Masses 1, 5, 10 and 10 with charges 3, 3, 1 and 2 in a 3D trap, at coupling 0.2

In the 3D continuum (ħ = 1), with no exchange symmetry imposed,
H = p₁²/2 + p₂²/10 + p₃²/20 + p₄²/20 + 3r₁²/2 + 3r₂²/2 + r₃²/2 + r₄² + 1.8/r₁₂ + 0.6/r₁₃ + 1.2/r₁₄ + 0.6/r₂₃ + 1.2/r₂₄ + 0.4/r₃₄.
Bound the lowest energy E.

Final and intermediate bounds are rounded outwards (lower ones down, upper ones up), with their coefficients rounded in the safe direction. Gaps come from the printed bounds.

1. No repulsion. Dropping the positive repulsion leaves independent oscillators, so E ≥ (3/2)(√3 + √15/5 + √10/10 + √5/5) ≥ 4.905.

2. Tangents. By convexity in r², g/r ≥ 3g/(2d) − gr²/(2d³):
d = 1.4: 1.8/r₁₂ ≥ 1.9285 − 0.656r₁₂²/2
d = 1.5: 0.6/r₁₃ ≥ 0.6 − 0.178r₁₃²/2
d = 1.4: 1.2/r₁₄ ≥ 1.2857 − 0.438r₁₄²/2
d = 1.3: 0.6/r₂₃ ≥ 0.6923 − 0.274r₂₃²/2
d = 1.3: 1.2/r₂₄ ≥ 1.3846 − 0.547r₂₄²/2
d = 1.3: 0.4/r₃₄ ≥ 0.4615 − 0.183r₃₄²/2
The potential is then at least 6.3526 + Σ Kᵢⱼrᵢ·rⱼ/2, with K = [1.728, 0.656, 0.178, 0.438; 0.656, 1.523, 0.274, 0.547; 0.178, 0.274, 0.365, 0.183; 0.438, 0.547, 0.183, 0.832].

3. A sum of squares. For symmetric B and the mass matrix M, Σ ‖(∇ⱼ + (Br)ⱼ)ψ‖²/(2mⱼ) ≥ 0 says that the kinetic energy plus r·BM⁻¹Br/2 is at least (3/2)Σ Bᵢᵢ/mᵢ. B = [1.29, 0.35, 0.1, 0.25; 0.35, 2.58, 0.32, 0.58; 0.1, 0.32, 1.75, 0.28; 0.25, 0.58, 0.28, 2.6] leaves
K − BM⁻¹B = [0.03215, 0.0062, 0.0021, 0.0071; 0.0062, 0.02534, 0.00164, 0.00046; 0.0021, 0.00164, 0.02043, −0.00092; 0.0071, 0.00046, −0.00092, 0.01838],
which is diagonally dominant, hence nonnegative. Dropping it, E ≥ 6.3526 + (3/2)(1.29 + 2.58/5 + 1.75/10 + 2.6/10) ≥ 9.714.

4. A Gaussian trial state. In exp(−r·Cr/20), ⟨pᵢ²⟩ = 0.15Cᵢᵢ, and each Cartesian component has the covariance 5C⁻¹. A component of rᵢⱼ has the variance σ² = 5(C⁻¹ᵢᵢ + C⁻¹ⱼⱼ − 2C⁻¹ᵢⱼ), and ⟨1/rᵢⱼ⟩ = √(2/π)/σ. Take C = [12, 4, 1, 3; 4, 24, 4, 7; 1, 4, 15, 3; 3, 7, 3, 22], whose leading minors are 12, 272, 3896, 75741, with C⁻¹ = [6785, −938, −79, −616; −938, 3713, −737, −953; −79, −737, 5348, −484; −616, −953, −484, 3896]/75741.
Kinetic energy: 0.075(12 + 24/5 + 15/10 + 22/10) = 1.5375
Trap: (15/2)(3·6785 + 3·3713 + 5348 + 2·3896)/75741 ≤ 4.4198
Repulsion: √(30296.4/π)·(1.8/√12374 + 0.6/√12291 + 1.2/√11913 + 0.6/√10535 + 1.2/√9515 + 0.4/√10212) ≤ 5.3711
So E ≤ 1.5375 + 4.4198 + 5.3711 ≤ 11.329.

Result: 9.714 ≤ E ≤ 11.329. The gap is 25.1% of the trial energy's rise above step 1, 6.424.

Second case. With no exchange symmetry imposed,
H = p₁²/2 + p₂²/10 + p₃²/20 + p₄²/20 + 3r₁²/2 + 3r₂²/2 + r₃²/2 + r₄² + 4.5/r₁₂ + 1.5/r₁₃ + 3/r₁₄ + 1.5/r₂₃ + 3/r₂₄ + 1/r₃₄.

1. No repulsion. Dropping the positive repulsion leaves independent oscillators, so E ≥ (3/2)(√3 + √15/5 + √10/10 + √5/5) ≥ 4.90.

2. Tangents. By convexity in r², g/r ≥ 3g/(2d) − gr²/(2d³):
d = 1.8: 4.5/r₁₂ ≥ 3.75 − 0.772r₁₂²/2
d = 1.8: 1.5/r₁₃ ≥ 1.25 − 0.258r₁₃²/2
d = 1.74: 3/r₁₄ ≥ 2.586 − 0.570r₁₄²/2
d = 1.7: 1.5/r₂₃ ≥ 1.323 − 0.306r₂₃²/2
d = 1.7: 3/r₂₄ ≥ 2.647 − 0.611r₂₄²/2
d = 1.7: 1/r₃₄ ≥ 0.882 − 0.204r₃₄²/2
The potential is then at least 12.438 + Σ Kᵢⱼrᵢ·rⱼ/2, with K = [1.4, 0.772, 0.258, 0.57; 0.772, 1.311, 0.306, 0.611; 0.258, 0.306, 0.232, 0.204; 0.57, 0.611, 0.204, 0.615].

3. A sum of squares. B = [1.15, 0.46, 0.17, 0.37; 0.46, 2.27, 0.36, 0.66; 0.17, 0.36, 1.27, 0.29; 0.37, 0.66, 0.29, 1.92] leaves
K − BM⁻¹B = [0.0186, 0.00362, −0.00294, 0.00781; 0.00362, 0.0123, −0.0005, 0.004; −0.00294, −0.0005, 0.00748, 0.00107; 0.00781, 0.004, 0.00107, 0.01393],
which is diagonally dominant, hence nonnegative. Dropping it, E ≥ 12.438 + (3/2)(1.15 + 2.27/5 + 1.27/10 + 1.92/10) ≥ 15.32.

4. A Gaussian trial state. Take C = [11, 5, 1, 5; 5, 20, 6, 7; 1, 6, 13, 3; 5, 7, 3, 14], whose leading minors are 11, 195, 2179, 22585, with C⁻¹ = [2571, −437, 174, −737; −437, 1594, −583, −516; 174, −583, 2041, −208; −737, −516, −208, 2179]/22585.
Kinetic energy: 0.075(11 + 20/5 + 13/10 + 14/10) ≤ 1.328
Trap: (15/2)(3·2571 + 3·1594 + 2041 + 2·2179)/22585 ≤ 6.275
Repulsion: √(9034/π)·(4.5/√5039 + 1.5/√4264 + 3/√6224 + 1.5/√4801 + 3/√4805 + 1/√4636) ≤ 10.940
So E ≤ 1.328 + 6.275 + 10.940 ≤ 18.55.

Result: 15.32 ≤ E ≤ 18.55. The gap is 23.7% of the trial energy's rise above step 1, 13.65.